The lowest σ level of OLi¹⁰⁺ at R = 0.095, by local energies

In atomic units and in the 3D continuum, one electron has h = −∇²/2 − 8/r₁ − 3/r₂, with the two centres fixed 0.095 apart. Bound its lowest energy E.

Final and intermediate bounds are rounded outwards (lower ones down, upper ones up), with their coefficients and those of P rounded in the safe direction. Gaps come from the printed bounds.

1. The united atom. Giving the centres 8/11 and 3/11 of the kinetic energy makes h an average of two atoms of charge 11: E ≥ −11²/2 = −60.5.

2. Separation. Put ξ = (r₁ + r₂)/0.095, η = (r₂ − r₁)/0.095, x = (1 − η)/2 and ψ = (ξ + c)^σ·e^(βη − pξ)P(x), with σ = 1.045/(2p) − 1. Then hψ/ψ + 2p²/0.095² = (GP/P − f)/(2r₁r₂), where y = 1/(ξ + c),
f = σ[2pc + σ + 1 − 2(p(c² − 1) + cσ)y + (σ − 1)(c² − 1)y²] and GP = x(1 − x)(4(p² − β²)P + 4βP′ − P″) + (1 − 2x)((2β − 0.475)P − P′).
By Barta's inequality, P > 0 and GP ≥ P·max f prove that h is at least −2p²/R², with R the distance between the centres. P comes from the power series, and a polynomial is nonnegative on [0, 1] if its coefficients' running sums are.
At p = 0.4939, σ = 1.045/0.9878 − 1 ≈ 0.057906, and c = 0.96 gives f ≤ 0.11618 − 0.00195y + 0.00428y² ≤ 0.11630 for 0 < y ≤ 1/1.96.
With β = 0.2, P = 1 − 0.192x + 0.116x² has GP − 0.11630P = 0.0007 + 0.00087844x + 0.01183658272x² + 0.08305064272x³ − 0.09462686544x⁴, with running sums 0.0007, 0.00157844, 0.01341502272, 0.09646566544, 0.0018388.
So E ≥ −2·0.4939²/0.095² ≥ −54.059.
At p = 0.4927, σ = 1.045/0.9854 − 1 ≈ 0.060483, and c = 0.96 gives f ≤ 0.12136 − 0.00235y + 0.00446y² ≤ 0.12136 for 0 < y ≤ 1/1.96.
With β = 0.15, P = 1 − 0.2964x + 0.137x² − 0.0136x³ + 0.0051x⁴ has GP − 0.12136P = 0.00004 + 0.000214264x + 0.000153219376x² + 0.000131599544x³ − 0.000232017896x⁴ + 0.006019946092x⁵ − 0.004493167116x⁶, with running sums 0.00004, 0.000254264, 0.000407483376, 0.00053908292, 0.000307065024, 0.006327011116, 0.001833844.
So E ≥ −2·0.4927²/0.095² ≥ −53.796.

3. A trial state. Take e^(−0.48ξ)Y with Y = 1 + 0.25η + 0.06η². The volume element is (ξ² − η²)dξ dη. So for charges Z₁ and Z₂ and a decay rate w in ξ, ⟨h⟩ = 2⟨w²(ξ² − 1) + (1 − η²)Y′²/Y² − R(Z₁ + Z₂)ξ − R(Z₁ − Z₂)η⟩/(R²⟨ξ² − η²⟩), with separate averages over ξ and η. The weight e^(−0.96ξ) on ξ > 1 gives ⟨ξ⟩ = 49/24 and ⟨ξ²⟩ = 1513/288. Also
Y² = 1 + 0.5η + 0.1825η² + 0.03η³ + 0.0036η⁴ and (1 − η²)Y′² = 0.0625 + 0.06η − 0.0481η² − 0.06η³ − 0.0144η⁴.
The weight Y² has mean about 1.061553 on |η| < 1, and gives ⟨η⟩ ≈ 0.162655, ⟨η²⟩ ≈ 0.348873 and ⟨(1 − η²)Y′²/Y²⟩ = 6538/159233. So
⟨h⟩ ≈ 2(0.48²·4.25347 + 0.0410593 − 1.045·2.04167 − 0.475·0.162655)/(0.095²(5.25347 − 0.348873)), and ⟨h⟩ ≤ −53.756.

Result: −53.796 ≤ E ≤ −53.756. Relative to the trial state's total binding, 53.756, the gaps are 12.5% (united atom), 0.56% (P of degree 2) and 0.074% (P of degree 4). Numerical separation gives −53.764 (uncertified), 0.032 above the lower bound and 0.008 below the upper. At p = 0.4927, the best functions of ξ and η would have max f ≈ 0.121130 and min GP/P ≈ 0.121846 (uncertified), where the proof has 0.12136 for both.
With the centres' own energy 24/0.095, the total lies between 198.835 and 198.876, at least 230.835 above the separated limit −32.

Second case. One electron has h = −∇²/2 − 8/r₁ − 3/r₂, with the two centres fixed 0.16 apart.

1. The united atom. As in the last case.

2. Separation. Put ξ = (r₁ + r₂)/0.16, η = (r₂ − r₁)/0.16, x = (1 − η)/2 and ψ = (ξ + c)^σ·e^(βη − pξ)P(x), with σ = 1.76/(2p) − 1. Then hψ/ψ + 2p²/0.16² = (GP/P − f)/(2r₁r₂), where y = 1/(ξ + c),
f = σ[2pc + σ + 1 − 2(p(c² − 1) + cσ)y + (σ − 1)(c² − 1)y²] and GP = x(1 − x)(4(p² − β²)P + 4βP′ − P″) + (1 − 2x)((2β − 0.8)P − P′).
At p = 0.801, σ = 1.76/1.602 − 1 ≈ 0.098627, and c = 0.95 gives f ≤ 0.2585 − 0.0030y + 0.0087y² ≤ 0.2593 for 0 < y ≤ 1/1.95.
With β = 0.4, P = 1 − 0.26x + 0.26x² has GP − 0.2593P = 0.0007 + 0.017822x + 0.31331296x² + 0.16973008x³ − 0.50086504x⁴, with running sums 0.0007, 0.018522, 0.33183496, 0.50156504, 0.0007.
So E ≥ −2·0.801²/0.16² ≥ −50.1251.
At p = 0.7913, σ = 1.76/1.5826 − 1 ≈ 0.11209, and c = 0.947 gives f ≤ 0.29266 − 0.00549y + 0.01028y² ≤ 0.29266 for 0 < y ≤ 1/1.947.
With β = 0.3, P = 1 − 0.4927x + 0.3026x² − 0.0461x³ + 0.0253x⁴ has GP − 0.29266P = 0.00004 + 0.000316342x + 0.000542690148x² − 0.000829892972x³ + 0.014665745588x⁴ + 0.041806065064x⁵ − 0.054258955828x⁶, with running sums 0.00004, 0.000356342, 0.000899032148, 0.000069139176, 0.014734884764, 0.056540949828, 0.002281994.
So E ≥ −2·0.7913²/0.16² ≥ −48.9185.

3. A trial state. Take e^(−0.76ξ)Y with Y = 1 + 0.45η + 0.2η². The weight e^(−1.52ξ) on ξ > 1 gives ⟨ξ⟩ = 63/38 and ⟨ξ²⟩ = 2297/722. Also
Y² = 1 + 0.9η + 0.6025η² + 0.18η³ + 0.04η⁴ and (1 − η²)Y′² = 0.2025 + 0.36η − 0.0425η² − 0.36η³ − 0.16η⁴.
The weight Y² has mean 7253/6000 on |η| < 1, and gives ⟨η⟩ = 2016/7253, ⟨η²⟩ = 19301/50771 and ⟨(1 − η²)Y′²/Y²⟩ = 938/7253. So
⟨h⟩ ≈ 2(0.76²·2.18144 + 0.1293258 − 1.76·1.657895 − 0.8·0.2779540)/(0.16²(3.181440 − 0.3801580)), and ⟨h⟩ ≤ −48.8317.

Result: −48.9185 ≤ E ≤ −48.8317. Relative to the trial state's total binding, 48.8317, the gaps are 23.9% (united atom), 2.6% (P of degree 2) and 0.18% (P of degree 4). Numerical separation gives −48.8563 (uncertified). At p = 0.7913, the best functions of ξ and η would have max f ≈ 0.292172 and min GP/P ≈ 0.294415 (uncertified), where the proof has 0.29266 for both.
With the centres' own energy 24/0.16, the total lies between 101.0815 and 101.1683, at least 133.0815 above the separated limit −32.